A lower bound worked in full for singlet SbCl at 4.7 Å, (4e, 4o)

The bond is stretched from 2.36 to 4.7 Å. H is the Coulomb Hamiltonian of 4 electrons in the 4 natural orbitals of a ¹A₁ CASSCF/def2-SVP (core potential on Sb) solution, with 18 inner orbitals (9 a₁, 1 a₂, 4 b₁, 4 b₂) kept full.

Orbitals (C2v labels; main atomic weights):
1 (a₁): σ; Cl 3p 52%, Sb 5p 48%
2 (b₁), 3 (b₂): Sb 5pπ
4 (a₁): σ*; Sb 5p 52%, Cl 3p 48%

With E_pq = Σ_σ a†_pσ a_qσ, and leaving out the constant energy of the nuclei and inner orbitals, H = Σ h_pq E_pq + ½ Σ (pq|rs)(E_pq E_rs − δ_qr E_ps). The integrals below, rounded to whole millihartrees (mEh), define this finite model, whose lower bounds say nothing about the continuum. Those not related to them by permutation symmetry are zero.
h₁₁ = −964, h₂₂ = −1004, h₃₃ = −1004, h₄₄ = −955, h₁₄ = −57
(11|11) = 282, (22|22) = 337, (33|33) = 337, (44|44) = 281, (11|22) = 201, (11|33) = 201, (11|44) = 281, (22|33) = 298, (22|44) = 210, (33|44) = 210
(12|12) = 9, (13|13) = 9, (14|14) = 160, (23|23) = 20, (24|24) = 11, (34|34) = 11
(11|14) = −56, (12|24) = 10, (13|34) = 10, (14|22) = 93, (14|33) = 93, (14|44) = −45

Enclose its lowest singlet energy E by a trial state and a certificate short enough to check.

Energy bounds are rounded outwards (lower ones down, upper ones up), and floors on eigenvalues and the certificate's constant are rounded down. Gaps come from the printed energies.

The determinant Φ with occupations |2200⟩ has E₀ = 2h₁₁ + 2h₂₂ + (11|11) + (22|22) + 4(11|22) − 2(12|12) = −2531. These orthogonal functions have its spin:
E₄₁²Φ/2, with coupling to Φ (14|14) = 160, lies −2h₁₁ + 2h₄₄ − (11|11) + (44|44) − 4(11|22) + 4(22|44) + 2(12|12) − 2(24|24) = 49 above it
On Φ and these, H − E₀ has the lower triangle [0; 160, 49]. The coefficients 1, −0.86 give E ≤ −2531 − 238.9596/1.7396 ≤ −2668.36. Full CI, which is numerically exact, gives E ≤ −2688.366, so the correlation energy E₀ − E is 157.366 mEh.

On 4 electrons, H is a sum over pairs of K = (h + h′)/3 + v, where h and h′ act on the pair's two electrons and v is their repulsion. A singlet has on average 3 singlet and 3 triplet pairs. Each costs at least K's lowest eigenvalue for its spin (the D condition). The normalized pair 11 has 2×(−964)/3 + 282 = −360.7, and 12 has (−964 − 1004)/3 + 201 ± 9. Here are K's blocks, as rounded lower triangles, each with a floor on its eigenvalues that was proved by exact elimination.
Singlet 11, 14, 22, 33, 44: [−360.7; −106.1, −198.7; 9.0, 14.1, −332.3; 9.0, 14.1, 20.0, −332.3; 160.0, −90.5, 11.0, 11.0, −355.7] ≥ −518.8
Singlet 12, 24: [−446.0; 84.0, −432.0] ≥ −523.3
Singlet 13, 34: [−446.0; 84.0, −432.0] ≥ −523.3
Singlet 23: at least −351.4
Triplet 12, 24: [−464.0; −64.0, −454.0] ≥ −523.2
Triplet 13, 34: [−464.0; −64.0, −454.0] ≥ −523.2
Triplet 14: at least −518.7
Triplet 23: at least −391.4
So E ≥ −3×523.3 − 3×523.2 = −3139.5, a gap of 287% of the correlation energy.

Holes give the Q condition. The full shell has the Fock elements F₁₁ = −964 + 282 + 2×201 − 9 + 2×201 − 9 + 2×281 − 160 = 506, F₂₂ = −1004 + 337 + 2×201 − 9 + 2×298 − 20 + 2×210 − 11 = 711, F₃₃ = −1004 + 337 + 2×201 − 9 + 2×298 − 20 + 2×210 − 11 = 711, F₄₄ = −955 + 281 + 2×281 − 160 + 2×210 − 11 + 2×210 − 11 = 546 and F₁₄ = 194, and the energy tr(h + F) = −1453. Its 4 holes have −F for h and the same repulsion, and form 3 singlet and 3 triplet pairs.
Singlet 11, 14, 22, 33, 44: [−55.3; −170.6, 90.3; 9.0, 14.1, −137.0; 9.0, 14.1, 20.0, −137.0; 160.0, −155.1, 11.0, 11.0, −83.0] ≥ −229.9
Singlet 12, 24: [−195.7; 38.3, −198.0] ≥ −235.2
Singlet 13, 34: [−195.7; 38.3, −198.0] ≥ −235.2
Singlet 23: −156.0
Triplet 12, 24: [−213.7; −18.3, −220.0] ≥ −235.5
Triplet 13, 34: [−213.7; −18.3, −220.0] ≥ −235.5
Triplet 14: at least −229.7
Triplet 23: −196.0
So E ≥ −1453 − 3×235.2 − 3×235.5 = −2865.1, a gap of 112%.

Subtracting squares first does better. Let γ_pq = ⟨E_pq⟩ and Γ_pq,rs = Σ_στ ⟨a†_pσ a†_qτ a_sτ a_rσ⟩ = Γ_qp,sr = Γ_rs,pq in a real state, so that ⟨H⟩ = Σ h_pq γ_pq + ½ Σ (pr|qs) Γ_pq,rs. ‖B‖² is ⟨B†B⟩ summed over any spin components, P†_pq = a†_p↑a†_q↓ + a†_q↑a†_p↓ (one term if p = q), and σ_pq = a†_p σ a_q with Pauli's matrices.
s₁ = ‖P†₁₁ − 0.95P†₁₄ + 0.93P†₄₄‖² = 3.6699 − 1.9025γ₁₁ − 1.7674γ₄₄ + 3.667γ₁₄ + 0.5Γ₁₁,₁₁ + 0.9025Γ₁₄,₁₄ + 0.9025Γ₁₄,₄₁ + 0.43245Γ₄₄,₄₄ − 1.9Γ₁₁,₁₄ + 0.93Γ₁₁,₄₄ − 1.767Γ₁₄,₄₄
s₂ = ‖σ₁₁ − 0.86σ₁₄ + 0.77σ₂₂ + 0.77σ₃₃‖² = 3γ₁₁ + 1.7787γ₂₂ + 1.7787γ₃₃ + 2.2188γ₄₄ − 5.16γ₁₄ − 3Γ₁₁,₁₁ − 1.54Γ₁₂,₁₂ − 3.08Γ₁₂,₂₁ − 1.54Γ₁₃,₁₃ − 3.08Γ₁₃,₃₁ − 1.4792Γ₁₄,₁₄ − 0.7396Γ₁₄,₄₁ − 1.7787Γ₂₂,₂₂ − 1.1858Γ₂₃,₂₃ − 2.3716Γ₂₃,₃₂ − 1.7787Γ₃₃,₃₃ + 5.16Γ₁₁,₁₄ + 2.6488Γ₁₂,₂₄ + 1.3244Γ₁₂,₄₂ + 2.6488Γ₁₃,₃₄ + 1.3244Γ₁₃,₄₃
s₃ = ‖σ₄₄ − 0.86σ₁₄ + 0.76σ₂₂ + 0.76σ₃₃‖² = 1.7328γ₂₂ + 1.7328γ₃₃ + 5.2188γ₄₄ − 1.4792Γ₁₄,₁₄ − 0.7396Γ₁₄,₄₁ − 1.7328Γ₂₂,₂₂ − 1.1552Γ₂₃,₂₃ − 2.3104Γ₂₃,₃₂ − 1.52Γ₂₄,₂₄ − 3.04Γ₂₄,₄₂ − 1.7328Γ₃₃,₃₃ − 1.52Γ₃₄,₃₄ − 3.04Γ₃₄,₄₃ − 3Γ₄₄,₄₄ + 2.6144Γ₁₂,₂₄ + 1.3072Γ₁₂,₄₂ + 2.6144Γ₁₃,₃₄ + 1.3072Γ₁₃,₄₃ + 5.16Γ₁₄,₄₄

In ⟨H⟩ − 111.4s₁ − 2s₂ − 2.1s₃, these coefficients change:
constant: −3.6699×111.4 ≥ −408.83
γ₁₁: −964 + 1.9025×111.4 − 3×2 ≈ −758.06
γ₂₂: −1004 − 1.7787×2 − 1.7328×2.1 ≈ −1011.2
γ₃₃: −1004 − 1.7787×2 − 1.7328×2.1 ≈ −1011.2
γ₄₄: −955 + 1.7674×111.4 − 2.2188×2 − 5.2188×2.1 ≈ −773.51
γ₁₄: −114 − 3.667×111.4 + 5.16×2 ≈ −512.18
Γ₁₁,₁₁: 141 − 0.5×111.4 + 3×2 = 91.3
Γ₁₂,₁₂: 201 + 1.54×2 = 204.08
Γ₁₂,₂₁: 9 + 3.08×2 = 15.16
Γ₁₃,₁₃: 201 + 1.54×2 = 204.08
Γ₁₃,₃₁: 9 + 3.08×2 = 15.16
Γ₁₄,₁₄: 281 − 0.9025×111.4 + 1.4792×2 + 1.4792×2.1 ≈ 186.53
Γ₁₄,₄₁: 160 − 0.9025×111.4 + 0.7396×2 + 0.7396×2.1 ≈ 62.49
Γ₂₂,₂₂: 168.5 + 1.7787×2 + 1.7328×2.1 ≈ 175.7
Γ₂₃,₂₃: 298 + 1.1858×2 + 1.1552×2.1 ≈ 302.8
Γ₂₃,₃₂: 20 + 2.3716×2 + 2.3104×2.1 ≈ 29.6
Γ₂₄,₂₄: 210 + 1.52×2.1 ≈ 213.19
Γ₂₄,₄₂: 11 + 3.04×2.1 ≈ 17.38
Γ₃₃,₃₃: 168.5 + 1.7787×2 + 1.7328×2.1 ≈ 175.7
Γ₃₄,₃₄: 210 + 1.52×2.1 ≈ 213.19
Γ₃₄,₄₃: 11 + 3.04×2.1 ≈ 17.38
Γ₄₄,₄₄: 140.5 − 0.43245×111.4 + 3×2.1 ≈ 98.63
Γ₁₁,₁₄: −112 + 1.9×111.4 − 5.16×2 = 89.34
Γ₁₁,₄₄: 160 − 0.93×111.4 ≈ 56.4
Γ₁₂,₂₄: 20 − 2.6488×2 − 2.6144×2.1 ≈ 9.21
Γ₁₂,₄₂: 186 − 1.3244×2 − 1.3072×2.1 ≈ 180.61
Γ₁₃,₃₄: 20 − 2.6488×2 − 2.6144×2.1 ≈ 9.21
Γ₁₃,₄₃: 186 − 1.3244×2 − 1.3072×2.1 ≈ 180.61
Γ₁₄,₄₄: −90 + 1.767×111.4 − 5.16×2.1 ≈ 96.01
Sharing each, unrounded, among its equal moments gives new integrals, and a new K.
Singlet 11, 14, 22, 33, 44: [−322.77; −57.55, −261.50; 9.00, 14.14, −322.74; 9.00, 14.14, 20.00, −322.74; 56.40, −52.84, 11.00, 11.00, −318.42] ≥ −377.44
Singlet 12, 24: [−370.51; 9.55, −364.33] ≥ −377.46
Singlet 13, 34: [−370.51; 9.55, −364.33] ≥ −377.46
Singlet 23: at least −341.74
Triplet 12, 24: [−400.83; −0.33, −399.09] ≥ −400.90
Triplet 13, 34: [−400.83; −0.33, −399.09] ≥ −400.90
Triplet 14: at least −386.50
Triplet 23: at least −400.93
So E ≥ −408.83 − 3×377.46 − 3×400.93 = −2744.00, a gap of 35%, and with the short trial state −2744.00 ≤ E ≤ −2668.36.

What each square buys, with the weights optimized afresh each time:
square | E ≥ with those up to it | E ≥ with all but it
s₁ | −2757.4 | −3140
s₂ | −2748.0 | −2752.4
s₃ | −2744.0 | −2748.0

A semidefinite program over all squares of aa, a†a† and a†a (DQG) certifies −2688.367 (exact but for rounding).